Model of an ion on a combination sideband and a blue sideband: sixth level of a sector

A doublet (σz = ±1, σ₊ = σ₋† = |↑⟩⟨↓|) couples to untruncated oscillators a and b. In units of a's quantum,
H = a†a + b†b + σz + 0.25(abσ₊ + a†b†σ₋) + 0.2(a†σ₊ + aσ₋).
Enclose the sixth-lowest eigenvalue E among the states that H connects to |0,0,↑⟩ (no quanta in a, none in b).

Bounds are rounded outwards (lower ones down, upper ones up). Gaps come from the printed numbers.

aσ₋ annihilates |0,0,↑⟩, and a†b†σ₋ and a†σ₊ alternately generate |0,0,↑⟩, |1,1,↓⟩, |2,1,↑⟩, |3,2,↓⟩, |4,2,↑⟩, …. In this chain d(n) = ⟨n|H|n⟩ and β(n) = ⟨n−1|H|n⟩², counting sites from 0.
|2j,j,↑⟩: d(2j) = 2j + j + 1 = 3j + 1, β(2j) = 0.04(2j).
|2j+1,j+1,↓⟩: d(2j+1) = (2j+1) + (j+1) − 1 = 3j + 1, β(2j+1) = 0.0625(2j+1)(j+1).
Thus d = 1, 1, 4, 4, 7, 7, 10, 10, … and β = 0, 0.0625, 0.08, 0.375, 0.16, 0.9375, 0.24, 1.75, ….

For any weight q > 0, a link can lower the energy by at most qψ(n)² + (β/q)ψ(n−1)², by a completed square. So H ≥ diag R, with R(n) = d(n) − q(n) − β(n+1)/q(n+1) and q(0) = 0. For the tail, q(2j) = 0.16(2j) and q(2j+1) = 0.25(2j+1) give
R(2j) = 3j + 1 − 0.16(2j) − 0.25(j+1) = 2.43j + 0.75,
R(2j+1) = 3j + 1 − 0.25(2j+1) − 0.25 = 2.5j + 0.5.
Beyond site 9, R(n) ≥ R(10) = 12.9 ≥ x = 7.899, so there the pivots of H − x, eliminated inwards by p(n) = d(n) − x − β(n+1)/p(n+1), are at least q(n). From q(10) = 1.6, rounding down:
p(9): 5.101 − 0.4/1.6 → 4.851
p(8): 5.101 − 2.8125/4.851 → 4.521
p(7): 2.101 − 0.32/4.521 → 2.03
p(6): 2.101 − 1.75/2.03 → 1.238
p(5): −0.899 − 0.24/1.238 → −1.093
p(4): −0.899 + 0.9375/1.093 → −0.042
p(3): −3.899 + 0.16/0.042 → −0.09
p(2): −3.899 + 0.375/0.09 → 0.267
p(1): −6.899 − 0.08/0.267 → −7.199
p(0): −6.899 + 0.0625/7.199 → −6.891
With five negative pivots, Sylvester's law of inertia allows at most five levels below x, so E ≥ 7.899.

Cutting the chain after site 9 can only raise each level (Ritz). At x = 7.901, rounding up:
p(9): 5.099 → 5.099
p(8): 5.099 − 2.8125/5.099 → 4.548
p(7): 2.099 − 0.32/4.548 → 2.029
p(6): 2.099 − 1.75/2.029 → 1.237
p(5): −0.901 − 0.24/1.237 → −1.095
p(4): −0.901 + 0.9375/1.095 → −0.044
p(3): −3.901 + 0.16/0.044 → −0.264
p(2): −3.901 + 0.375/0.264 → −2.48
p(1): −6.901 + 0.08/2.48 → −6.868
p(0): −6.901 + 0.0625/6.868 → −6.891
Six are negative, so E < 7.901.

Likewise, with more digits and enough sites to converge, for levels 1 to 7:
level | uncoupled | lower | upper
1 | 1 | 0.7369 | 0.7370
2 | 1 | 1.2352 | 1.2353
3 | 4 | 3.3794 | 3.3795
4 | 4 | 4.5860 | 4.5861
5 | 7 | 6.0377 | 6.0378
6 | 7 | 7.8995 | 7.8996
7 | 10 | 8.7269 | 8.7270
Levels 1 and 2 stay at least 0.498 apart.

Levels 5 to 7 have the mean spacing D ≈ 1.34. Each row is a separate certificate, whose pivots keep more digits than the worked ones.
last site kept | lower (pivots) | upper (chain cut there) | gap/D | time
5 | 7.87 | 7.99 | 0.090 | 4 ms
6 | 7.889 | 7.935 | 0.034 | 4 ms
7 | 7.8940 | 7.9014 | 0.0055 | 4 ms
8 | 7.89920 | 7.89975 | 4.1e-4 | 5 ms
10 | 7.89953804 | 7.89953856 | 3.9e-7 | 4 ms
11 | 7.8995383977 | 7.8995384029 | 3.9e-9 | 4 ms

The uncertified eigenvector's largest weights are 50.7% on |4,2,↑⟩, 39.8% on |5,3,↓⟩ and 6.2% on |6,3,↑⟩, with ⟨a†a⟩ ≈ 4.60, ⟨b†b⟩ ≈ 2.51 and ⟨σz⟩ ≈ 0.140.